Weighted cluster bounds for the ionic t–V model on the square lattice at n = 1/3

Spinless fermions move on an infinite two-dimensional lattice with sites A and B in each cell. Each cell's bonds, with the far end's cell offset in brackets, are A–B, B–A(1,0), B–A(0,1), B–A(1,1). Each site has four bonds.

  H = Σ_bonds [−t T_ij + V n_i n_j] + Σ_sites ε n_i,

with T_ij = c†_i c_j + h.c. and n_i = c†_i c_i. Here t = 1 and V = 1.5; ε = 0.25 on A; ε = −0.25 on B. There are n = 1/3 fermions per site, or 2/3 per cell, and e is the ground-state energy per site. How well do clusters of 2 to 14 sites bound e from below?

Bounds are rounded outwards (lower ones down, upper ones up), and levels are rounded down unless marked “about”. Unless stated otherwise, gaps and percentages come from the printed numbers.

Single bonds. Sharing each site's terms equally among its bonds writes H as a sum of two-site operators h.
  4 per cell (1 = A, 2 = B): h = −T_12 + 1.5 n_1 n_2 + 0.0625 n_1 − 0.0625 n_2. With N = 0 to 2 fermions the lowest levels are 0, −0.0625√257 ≥ −1.0020 and 1.5.
A bond holds N = 2/3 on average, and the cheapest mixture has N = 0 and 1, with weights 1/3 and 2/3, so e ≥ 2 × [1/3 × (0) + 2/3 × (−1.002)] = −1.3360.

Upper bounds come from trial states. Uncorrelated sites, filled at random so as to minimize just the on-site terms, have energy −1/12. A Hartree–Fock state with about equal densities on equivalent sites gives e ≤ −0.5414. Separate strips holding 11/12 of the bonds, in matrix-product states of bond dimension 120, give e ≤ −0.5318. A gap is the distance from a lower bound to −0.5414, relative to the energy −1/12 + 0.5414 ≈ 0.4581 gained over the uncorrelated sites.

Anderson's clusters. Averaging a ground state over the lattice's symmetries keeps its energy and gives equivalent terms equal means. So if a cluster operator h has the same total coefficient, for each type of term, as one cell of H − μ Σ n_i, then 2e − (2/3)μ = ⟨h⟩, which is at least the lowest level λ of h over all sectors of particle number. Each bound has its own best μ, and a cluster's means refer to a mixture of the lowest states of h with the right density. The table gives the lower bound on e when each total is shared equally, and when the shares are optimized. Sites are named by position, so B10 is site B of cell (1,0).
row | sites | shape | bonds | largest sector | equal weights | optimized | gap | seconds
(a) | A00 B00 A01 | path | 2 | 3 | −1.3360 | −1.3360 | 173% | <0.1
(b) | B00 A01 B01 A11 | 4-ring | 4 | 6 | −0.9277 | −0.9277 | 84% | <0.1
(c) | A00 B00 A01 A10 | star | 3 | 6 | −1.1964 | −1.1964 | 143% | <0.1
(d) | A00 B00 A01 B01 A11 | 4-ring, one dangling site | 5 | 10 | −0.9446 | −0.9092 | 80% | <0.1
(e) | A00 B00 A01 A10 A11 | star | 4 | 10 | −1.0494 | −1.0494 | 111% | <0.1
(f) | B00 A01 B01 A10 B10 A11 | two 4-rings | 7 | 20 | −0.8983 | −0.7864 | 53% | 0.1
(g) | A00 B00 A01 B01 A10 A11 | 4-ring, two dangling sites | 6 | 20 | −0.9273 | −0.8814 | 74% | <0.1
(h) | A00 B00 A01 B01 A10 B10 A11 | two 4-rings, one dangling site | 8 | 35 | −0.8381 | −0.7632 | 48% | 0.2
(i) | B00 A01 B01 A02 B02 A11 B11 A12 | three 4-rings | 10 | 70 | −0.8308 | −0.7575 | 47% | 0.2
(j) | A00 B00 A01 B01 A10 B10 A11 B11 | two 4-rings, two dangling sites | 9 | 70 | −0.8039 | −0.7260 | 40% | 0.3
(k) | B00 A01 B01 A10 B10 A11 B11 A12 A21 | four 4-rings | 12 | 126 | −0.8295 | −0.7365 | 43% | 0.2
(l) | A00 B00 A01 B01 A10 B10 A11 B11 A12 | three 4-rings, one dangling site | 11 | 126 | −0.8332 | −0.7186 | 39% | 0.8
(m) | A00 B00 A01 B01 A10 B10 A11 B11 A12 A21 | four 4-rings, one dangling site | 13 | 252 | −0.8214 | −0.7131 | 37% | 0.8
(n) | A00 B00 A01 B01 A02 A10 B10 A11 B11 A12 | three 4-rings, two dangling sites | 12 | 252 | −0.8219 | −0.7134 | 38% | 0.6
(o) | B01 A02 B02 B10 A11 B11 A12 B12 A13 A21 B21 A22 | six 4-rings | 17 | 924 | −0.7490 | −0.6832 | 31% | 2
(p) | A00 B00 A01 B01 A02 A10 B10 A11 B11 A12 A20 A21 | four 4-rings, three dangling sites | 15 | 924 | −0.8191 | −0.6997 | 35% | 2
(q) | B00 A01 B01 A02 B02 A10 B10 A11 B11 A12 B12 A13 A21 A22 | seven 4-rings | 20 | 3432 | −0.7580 | −0.6697 | 28% | 5
(r) | A00 B00 A01 B01 A02 B02 A10 B10 A11 B11 A12 B12 A21 A22 | six 4-rings, one dangling site | 19 | 3432 | −0.7787 | −0.6703 | 28% | 20
With equal weights (d), (e), (k), (l), (m), (n), (p), (q) and (r) each lose to some smaller cluster. Optimized, (j) with 8 sites beats every equal-weight row. At equal size, optimized (j) beats (i) and (l) beats (k) despite having fewer bonds.

Number the sites as listed, from 1. Row (d) has bonds 12 23 25 34 45. Its optimized weights, at μ = 0.31, round to
  h = −0.49 T_12 − 1.93(T_23 + T_25)/2 − 1.58(T_34 + T_45)/2 + 0.49 n_1 n_2 + 2.82(n_2 n_3 + n_2 n_5)/2 + 2.69(n_3 n_4 + n_4 n_5)/2 + 0.3 n_1 − 0.36(n_3 + n_5)/2 − 0.26 n_2 − 0.3 n_4.
With 0, 1, 2, … fermions the lowest levels are about 0.00, −2.025, −2.025, −1.30, 0.88, 5.38. The proved minimum gives e ≥ [−2.0251 + 0.31 × 2/3]/2 ≥ −0.9093. Keeping more decimals of the minimum gives −0.9092.

Row (f) has bonds 12 14 16 23 36 45 56. Its optimized weights, at μ = 0.06, round to
  h = −1.09(T_12 + T_14)/2 − 0.78 T_16 − 0.8(T_23 + T_45)/2 − 1.33(T_36 + T_56)/2 + 1.84(n_1 n_2 + n_1 n_4)/2 + 1.66 n_1 n_6 − 0.27(n_2 n_3 + n_4 n_5)/2 + 2.77(n_3 n_6 + n_5 n_6)/2 + 0.37(n_2 + n_4)/2 − 0.18 n_6 − 0.36 n_1 + 0.05(n_3 + n_5)/2.
The levels are about 0.00, −1.614, −1.614, −1.610, −0.84, 0.98, 5.88. The proved minimum gives e ≥ [−1.6141 + 0.06 × 2/3]/2 ≥ −0.7871. A separate certificate, not shown, has less rounded coefficients, and its own minimum over all particle numbers gives −0.7864.

Row (j) has bonds 12 23 25 27 34 47 56 67 78. In its certificate, at μ = −0.01, h is the sum over rows of the coefficient times the average of the operators.
operators | equal share | mean at equal shares (uncertified) | optimized coefficient, rounded
T_ij, total −4:
  T_12 | 1/9 | 0.44 | −0.14
  T_23, T_25 | 2/9 | 0.40 | −0.8
  T_27 | 1/9 | 0.22 | −1.04
  T_34, T_56 | 2/9 | 0.70 | −0.53
  T_47, T_67 | 2/9 | 0.35 | −1.13
  T_78 | 1/9 | 0.45 | −0.36
n_i n_j, total 6:
  n_1 n_2 | 1/9 | 0.01 | 0.77
  n_2 n_3, n_2 n_5 | 2/9 | 0.05 | 1.21
  n_2 n_7 | 1/9 | 0.04 | 0.91
  n_3 n_4, n_5 n_6 | 2/9 | 0.02 | 0.23
  n_4 n_7, n_6 n_7 | 2/9 | 0.05 | 1.88
  n_7 n_8 | 1/9 | 0.02 | 1
n_i on A, total 0.26:
  n_1 | 1/4 | 0.20 | −0.1
  n_3, n_5 | 1/2 | 0.35 | 0.17
  n_7 | 1/4 | 0.23 | 0.19
n_i on B, total −0.24:
  n_2 | 1/4 | 0.31 | −0.06
  n_4, n_6 | 1/2 | 0.44 | −0.07
  n_8 | 1/4 | 0.35 | −0.11
The levels are about 0.00, −1.435, −1.446, −1.445, −1.36, −1.04, −0.49, 1.24, 6.02. The proved minimum gives e ≥ [−1.4458 − 0.01 × 2/3]/2 ≥ −0.7263. A separate certificate with less rounded coefficients gives −0.7260. Equal weights let ⟨T_34⟩ exceed ⟨T_27⟩ by 0.48, and the optimum brings both to about 0.43.

Reweighting (j) gains 0.0779, or 30% of its gap at equal weights. By the unrounded bounds of separate runs, reweighting only T_ij gives 78% of that gain, only n_i n_j gives 30% and only n_i gives 4%. Reweighting all but T_ij gives 52%, all but n_i n_j gives 90% and all but n_i gives 97%.

The gap 0.1846 of (j) splits among the terms of H by the difference of their uncertified means:
term | coefficient per site | mean in the bound | in the best trial state | part of the gap
T_ij | −2 | 0.4250 | 0.3517 | 0.147
n_i n_j | 3 | 0.0437 | 0.0644 | 0.062
n_i on A | 0.125 | 0.3059 | 0.2078 | −0.012
n_i on B | −0.125 | 0.3607 | 0.4589 | −0.012

Result: −0.6697 ≤ e ≤ −0.5414, a gap of 28%. The lower bound comes from row (q), by a separate certificate that is not shown.